Moment hierarchy for the transverse-field Ising ferromagnet on a bond-depleted dice lattice, J = (−0.5, −1, −1), h = 1.5

Spins 1/2 with Pauli matrices X, Y, Z sit on an infinite dice lattice with 1/6 of its bonds removed. Its 2D cell has nine sites (A1 to A3, B1, B2, C, D1 to D3), and B1(1,0) is B1 shifted by (1,0) cells. Each cell's 15 bonds form three symmetry classes:
class 1, J₁ = −0.5: A1–B1, A1–B2, A2–B1(1,0), A2–B2(0,1), A3–B1(0,1), A3–B2(−1,1) (making a connected net)
class 2, J₂ = −1: A1–C, A2–C, A3–C (making three-arm stars)
class 3, J₃ = −1: A1–D1, A1–D2, A2–D1, A2–D3, A3–D2, A3–D3 (making hexagons)
H = Σ J ZᵢZⱼ − h Σ Xᵢ counts each bond once, with h = 1.5. Bound the ground-state energy per site, e.

Bounds and proved ranges are rounded outwards (lower ends down, upper ends up). Gaps and percentages come from the printed numbers.

Let z₁, z₂, z₃ be the means of ⟨ZZ⟩ over each class and x(A), x(B), x(C), x(D) those of ⟨X⟩ over each letter's sites. Then e = −(1/3)z₁ − (1/3)z₂ − (2/3)z₃ − 0.5 x(A) − (1/3)x(B) − (1/6)x(C) − 0.5 x(D). Squares give a first bound. Products are symmetrized, so that anticommuting strings cancel, and a string outside H is bounded by ±1.
Call A1 site 0 and B1, B2, C, D1, D2 sites 1 to 5, with T₁ = Z₀Z₁+Z₀Z₂, T₂ = Z₀Z₃, T₃ = Z₀Z₄+Z₀Z₅ and T₄ = X₀. For V = −1.34 + 0.04 T₁ + 0.38 T₂ + 0.22 T₃ + T₄,
  0 ≤ V² = 1.7956 − 0.1072 T₁ − 1.0184 T₂ − 0.5896 T₃ − 2.68 T₄ + 0.0016 T₁² + 0.0304 T₁T₂ + 0.0176 T₁T₃ + 0.08 T₁T₄ + 0.1444 T₂² + 0.1672 T₂T₃ + 0.76 T₂T₄ + 0.0484 T₃² + 0.44 T₃T₄ + T₄².
On average T₁ = 2z₁, T₂ = z₂, T₃ = 2z₃, T₄ = x(A), T₁² ≤ 4, T₁T₂ ≤ 2, T₁T₃ ≤ 4, T₁T₄ = 0, T₂² = 1, T₂T₃ ≤ 2, T₂T₄ = 0, T₃² ≤ 4, T₃T₄ = 0 and T₄² = 1, so −0.2144 z₁ − 1.0184 z₂ − 1.1792 z₃ − 2.68 x(A) ≥ −3.6056.
Call B1 site 0 and A1, A2(−1,0), A3(0,−1) sites 1 to 3, with T₁ = Z₀Z₁+Z₀Z₂+Z₀Z₃ and T₂ = X₀. For V = −1.34 + 0.3 T₁ + T₂,
  0 ≤ V² = 1.7956 − 0.804 T₁ − 2.68 T₂ + 0.09 T₁² + 0.6 T₁T₂ + T₂².
On average T₁ = 3z₁, T₂ = x(B), T₁² ≤ 9, T₁T₂ = 0 and T₂² = 1, so −2.412 z₁ − 2.68 x(B) ≥ −3.6056.
Call C site 0 and A1, A2, A3 sites 1 to 3, with T₁ = Z₀Z₁+Z₀Z₂+Z₀Z₃ and T₂ = X₀. For V = −1.34 + 0.3 T₁ + T₂,
  0 ≤ V² = 1.7956 − 0.804 T₁ − 2.68 T₂ + 0.09 T₁² + 0.6 T₁T₂ + T₂².
On average T₁ = 3z₂, T₂ = x(C), T₁² ≤ 9, T₁T₂ = 0 and T₂² = 1, so −2.412 z₂ − 2.68 x(C) ≥ −3.6056.
Call D1 site 0 and A1, A2 sites 1 to 2, with T₁ = Z₀Z₁+Z₀Z₂ and T₂ = X₀. For V = −1.34 + 0.44 T₁ + T₂,
  0 ≤ V² = 1.7956 − 1.1792 T₁ − 2.68 T₂ + 0.1936 T₁² + 0.88 T₁T₂ + T₂².
On average T₁ = 2z₃, T₂ = x(D), T₁² ≤ 4, T₁T₂ = 0 and T₂² = 1, so −2.3584 z₃ − 2.68 x(D) ≥ −3.57.
Multiplying by 0.1866, 0.1216, 0.05943 and 0.1866 and adding gives e ≥ −1.99169 + R, with the remainder R = −0.00003 z₁ + 0.00005 z₂ − 0.00656 z₃ + 0.00009 x(A) − 0.00745 x(B) − 0.0074 x(C) + 0.00009 x(D) (rounded away from zero). Since z₁ ≤ 1, z₂ ≥ −1, z₃ ≤ 1, x(A) ≥ −1, x(B) ≤ 1, x(C) ≤ 1 and x(D) ≥ −1, R ≥ −0.02167. So e ≥ −2.0134.

Any state bounds e from above. These repeat a unit along the given cell vectors, perhaps with commuting or disjoint gates on top, so that interval arithmetic can evaluate them on the infinite lattice.
optimized unit | repeated by | e ≤
nine unentangled spins | (1,0) (0,1) | −1.7906
nine spins with 15 commuting gates exp(−iθSᶻSᶻ), one a bond, in local axes | (1,0) (0,1) | −1.8013
one 16-site and one 11-site cluster | (1,0) (1,−3) | −1.8014
one 16-site and one 11-site cluster joined by three 4-site and two 3-site gates | (1,1) (1,−2) | −1.8028

The matrix ⟨P†Q⟩ over any list of operators is positive semidefinite in every state. A ground state averaged over symmetries keeps its energy, so entries can be equated under translations and 6 point operations, and many vanish or coincide by spin symmetries and time reversal. Optimizing over the remaining entries, or moments, is a semidefinite program, whose dual certificate is verified in interval arithmetic. Lists are centred on A1, B1, C and D1, with 1 included, and reach is the sum of an operator's sites' distances from the centre, in bonds. For example, with A1, B1, C, D1 as sites 0 to 3, the matrix's real part includes
P \ Q | Z₀ | Z₁ | Z₂ | Z₃ | iY₀
Z₀ | 1 | z₁ | z₂ | z₃ | x(A)
Z₁ | z₁ | 1 | ⟨Z₁Z₂⟩ | ⟨Z₁Z₃⟩ | 0
Z₂ | z₂ | ⟨Z₁Z₂⟩ | 1 | ⟨Z₂Z₃⟩ | 0
Z₃ | z₃ | ⟨Z₁Z₃⟩ | ⟨Z₂Z₃⟩ | 1 | 0
iY₀ | x(A) | 0 | 0 | 0 | 1

rung | operators added (how many at each centre) | moments | e ≥ | relative gap to −1.8028 | seconds
1 | X, Y, Z to reach 1 (18+12+12+9); H's own bond strings to reach 1 (5+3+3+2) | 51 | −1.8778 | 4.2% | <0.1
2 | X, Y, Z to reach 3 (87+75+66+54); H's own bond strings to reach 5 (35+33+27+21) | 556 | −1.8367 | 1.9% | 0.4
3 | other Pauli strings on bonds to reach 1 (40+24+24+16) | 1165 | −1.8157 | 0.72% | 1
4 | X, Y, Z to reach 5 (210+183+192+165); H's own bond strings to reach 9 (95+87+93+78); other Pauli strings on bonds to reach 3 (104+120+120+80) | 4473 | −1.8103 | 0.42% | 34

Starting from rung 3's −1.8157, each group of operators is either dropped or extended by one shell, and the extensions' gains were used to choose rung 4:
operators | e ≥ if dropped | next reach (how many) | moments | e ≥ if extended
X, Y, Z | −1.8466 | 4 (123+138+147+123) | 1689 | −1.8143
H's own bond strings | −1.8163 | 7 (56+60+60+50) | 1502 | −1.8154
other Pauli strings on bonds | −1.8367 | 3 (104+120+120+80) | 2305 | −1.8116
Dropping X, Y, Z costs most, 0.0309 or 240% of that rung's gap. Of the extensions that were run, that of other Pauli strings on bonds gains most, 0.0041 or 32% of that rung's gap.

Rung 4 raises the −2.0134 worked out above to −1.8103, with a separate certificate that isn't printed. So −1.8103 ≤ e ≤ −1.8028, which is 0.0122 to 0.0197 below the unentangled state's −1.7906. Quantum Monte Carlo on 900 sites at temperature 1/10 gives an uncertified −1.8035 ± 0.0004. Minimizing and maximizing a mean under rung 3 and e ≤ −1.8028 bounds it too.
symmetry-averaged mean | rung 4, uncertified | best trial state | proved range
z₁ | 0.547 | 0.566 | 0.345 to 0.715
z₂ | 0.734 | 0.747 | 0.554 to 0.860
z₃ | 0.655 | 0.663 | not run
x(A) | 0.513 | 0.490 | not run
x(B) | 0.775 | 0.764 | not run
x(C) | 0.545 | 0.525 | not run
x(D) | 0.682 | 0.672 | 0.540 to 0.811
ZZ on A1–A2 (2 steps) | 0.726 | not run | 0.529 to 0.869
ZZ on A1–A2(−1,0) (2 steps) | 0.686 | not run | 0.400 to 0.856
ZZ on A1–D3(0,−1) (3 steps) | 0.584 | not run | 0.297 to 0.757
ZZ on A1–D3 (3 steps) | 0.614 | not run | not run
ZZ on A1–A1(1,0) (4 steps) | 0.680 | not run | not run

At other values of h, rung 3 and a state with commuting gates, its repeating unit and angles chosen afresh for each row, give these bounds, beside some of the rung's uncertified means:
h | e ≥ | e ≤ | relative gap | x(A) | x(B) | x(C) | x(D) | ZZ on A1–A2
0 | −1.3334 | −1.3333 | 0.0075% | 0.00 | 0.00 | 0.00 | 0.00 | 1.00
0.5 | −1.3875 | −1.3873 | 0.014% | 0.13 | 0.32 | 0.17 | 0.25 | 0.98
1 | −1.5488 | −1.5453 | 0.23% | 0.30 | 0.58 | 0.35 | 0.48 | 0.91
2 | −2.1848 | −2.1551 | 1.4% | 0.77 | 0.92 | 0.78 | 0.86 | 0.40
2.5 | −2.6312 | −2.6125 | 0.72% | 0.90 | 0.98 | 0.90 | 0.94 | 0.18
3.5 | −3.5877 | −3.5817 | 0.17% | 0.96 | 0.99 | 0.96 | 0.98 | 0.07